Sums of squares for a spin-½ chain with XIZ, XX and ZX terms

Each site n ∈ ℤ has a spin ½, with Pauli matrices Xₙ, Yₙ, Zₙ, and

H = Σₙ [−XₙZₙ₊₂ − 2 XₙXₙ₊₁ − ZₙXₙ₊₁].

Bound the ground-state energy per site, e, by writing H as a constant plus squares.

Bounds are rounded outwards (lower ones down, upper ones up). Gaps come from the printed numbers.

Term by term, e ≥ −4. Anticommuting terms do better: (−X₁Z₃ − 2X₂X₃ − Z₂X₃)² = 6, so e ≥ −√6 ≥ −2.450.

A square A†A has a nonnegative mean, and a Pauli string's lies in [−1, 1]. Write ≃ for equality once summed over translates.
A = 5 − 4X₂X₃ − 2Z₂X₃ − 2X₁Z₃ has A†A = 49 − 40X₂X₃ − 20Z₂X₃ − 20X₁Z₃ ≃ 49 − 40X₁X₂ − 20Z₁X₂ − 20X₁Z₃.
The summand of H is then ≃ 0.05 A†A − 2.45, so e ≥ −2.45. That does no better than the anticommuting sets.

Matrix-product states of bond dimension χ give e ≤ −2.4180 (χ = 2), −2.42172 (χ = 4) and −2.42173 (χ = 8 to 32). The best product state found has −2.41421, which puts the correlation energy at about 0.00752. Gaps to −2.42173 below are fractions of that.

A semidefinite program finds the best squares built from all strings, of limited length, in a window of sites, with leftover terms of H bounded by their size:

most factors | most sites spanned | window | strings | e ≥ | gap | time
1 | 1 | 4 | 13 | −2.917 | 66× | 0.02 s
1 | 1 | 12 | 37 | −2.917 | 66× | 0.03 s
2 | 2 | 4 | 40 | −2.447 | 336% | 0.03 s
2 | 2 | 10 | 112 | −2.4302 | 113% | 0.2 s
2 | 3 | 6 | 100 | −2.4250 | 43% | 0.2 s
3 | 3 | 4 | 112 | −2.447 | 336% | 0.09 s
3 | 3 | 6 | 208 | −2.42217 | 5.9% | 0.8 s
2 | 3 | 10 | 184 | −2.4242 | 33% | 1 s
3 | 3 | 8 | 304 | −2.42191 | 2.4% | 5 s
3 | 4 | 6 | 397 | −2.42193 | 2.7% | 5 s

So −2.42191 ≤ e ≤ −2.42173. The lower bound comes from the row (3, 3, 8), by a separate certificate that is not printed.

uncertified mean | best row's optimum | trial state
XₙZₙ₊₂ | 0.371 | 0.370
XₙXₙ₊₁ | 0.846 | 0.846
ZₙXₙ₊₁ | 0.359 | 0.359